Anisotropic two-mode Rabi model: bounds on ⟨b†b⟩

A doublet (σz = ±1, σ₊ = σ₋† = |↑⟩⟨↓|) couples to untruncated oscillators a and b. In units of a's quantum,
H = a†a + b†b + σz + 0.2(abσ₊ + a†b†σ₋) + 0.25(a†b†σ₊ + abσ₋).
Enclose ⟨b†b⟩ in the lowest of the states that H connects to |0,0,↓⟩ (no quanta in a, none in b).

Bounds are rounded outwards (lower ones down, upper ones up), and pivots are rounded down. Widths come from the printed numbers.

abσ₊ annihilates |0,0,↓⟩, and a†b†σ₊ and a†b†σ₋ alternately generate |0,0,↓⟩, |1,1,↑⟩, |2,2,↓⟩, |3,3,↑⟩, |4,4,↓⟩, …. In this chain d(n) = ⟨n|H|n⟩ and β(n) = ⟨n−1|H|n⟩², counting sites from 0.
|2j,2j,↓⟩: d(2j) = 2j + 2j − 1 = 4j − 1, β(2j) = 0.04(2j)².
|2j+1,2j+1,↑⟩: d(2j+1) = (2j+1) + (2j+1) + 1 = 4j + 3, β(2j+1) = 0.0625(2j+1)².
Thus d = −1, 3, 3, 7, 7, 11, 11, 15, … and β = 0, 0.0625, 0.16, 0.5625, 0.64, 1.5625, 1.44, 3.0625, ….

The lowest state is a trial state for H + εb†b, whose lowest level therefore obeys E(ε) ≤ E(0) + ε⟨b†b⟩. So E(0) is needed from above, and E(±ε) from below. The state ψ = (100, −6, 1) has Σψ² = 10037 and Σdψ² = −10000 + 108 + 3 = −9889, and the links subtract 2(600√0.0625 + 6√0.16) ≥ 304.8, so ⟨H⟩ ≤ (−9889 − 304.8)/10037 ≤ −1.0156. Its own value of b†b, (36 + 2)/10037 ≈ 0.00379, is no bound.

For ε = 0.05, d(2j) = 4.1j − 1 and d(2j+1) = 4.1j + 3.05. For any weight q > 0, a link can lower the energy by at most qψ(n)² + (β/q)ψ(n−1)², by a completed square. So H ≥ diag R, with R(n) = d(n) − q(n) − β(n+1)/q(n+1) and q(0) = 0. The weights q(2j) = 1.25(2j) and q(2j+1) = 1.25(2j+1) give
R(2j) = 4.1j − 1 − 1.25(2j) − 0.05(2j+1) = 1.5j − 1.05,
R(2j+1) = 4.1j + 3.05 − 1.25(2j+1) − 0.032(2j+2) = 1.536j + 1.736.
Beyond site 3, R(n) ≥ R(4) = 1.95 ≥ x = −1.0157, so there the pivots of H − x, eliminated inwards by p(n) = d(n) − x − β(n+1)/p(n+1), are at least q(n). From q(4) = 5, rounding down:
p(3): 8.1657 − 0.64/5 → 8.0377
p(2): 4.1157 − 0.5625/8.0377 → 4.0457
p(1): 4.0657 − 0.16/4.0457 → 4.0261
p(0): 0.0157 − 0.0625/4.0261 → 0.0001
All are positive, so E(0.05) ≥ −1.0157.

For ε = −0.05, d(2j) = 3.9j − 1 and d(2j+1) = 3.9j + 2.95. The same q gives R(2j) = 1.3j − 1.05 and R(2j+1) = 1.336j + 1.636. Beyond site 3, R(n) ≥ R(4) = 1.55 ≥ x = −1.0161, and from q(4) = 5:
p(3): 7.8661 − 0.64/5 → 7.7381
p(2): 3.9161 − 0.5625/7.7381 → 3.8434
p(1): 3.9661 − 0.16/3.8434 → 3.9244
p(0): 0.0161 − 0.0625/3.9244 → 0.0001
So E(−0.05) ≥ −1.0161.

Hence ⟨b†b⟩ ≥ (−1.0157 + 1.0156)/0.05 = −0.002 (which is trivial) and ⟨b†b⟩ ≤ (−1.0156 + 1.0161)/0.05 = 0.01. With more digits in the energies, and ⟨b†b⟩ ≈ 0.00402 as the scale:
last site kept | ε | lower | upper | width/⟨b†b⟩
1 | ±0.1 | 0.0013 | 0.0066 | 1.3
1 | ±0.01 | −0.022 | 0.030 | 13
1 | ±0.001 | −0.25 | 0.26 | 127
3 | ±0.1 | 0.00391 | 0.00414 | 0.057
3 | ±0.01 | 0.004006 | 0.004037 | 0.0077
3 | ±0.001 | 0.003974 | 0.004069 | 0.024
5 | ±0.1 | 0.00391 | 0.00414 | 0.057
5 | ±0.01 | 0.004010 | 0.004033 | 0.0057
5 | ±0.001 | 0.0040204 | 0.0040228 | 6.0e-4

The curvature −E″(0) ≈ 0.0021 adds about 0.0021|ε| to the width at small ε, while errors in the energies are divided by |ε|. From the row with last site 5 and ε = ±0.001, 0.0040204 ≤ ⟨b†b⟩ ≤ 0.0040228.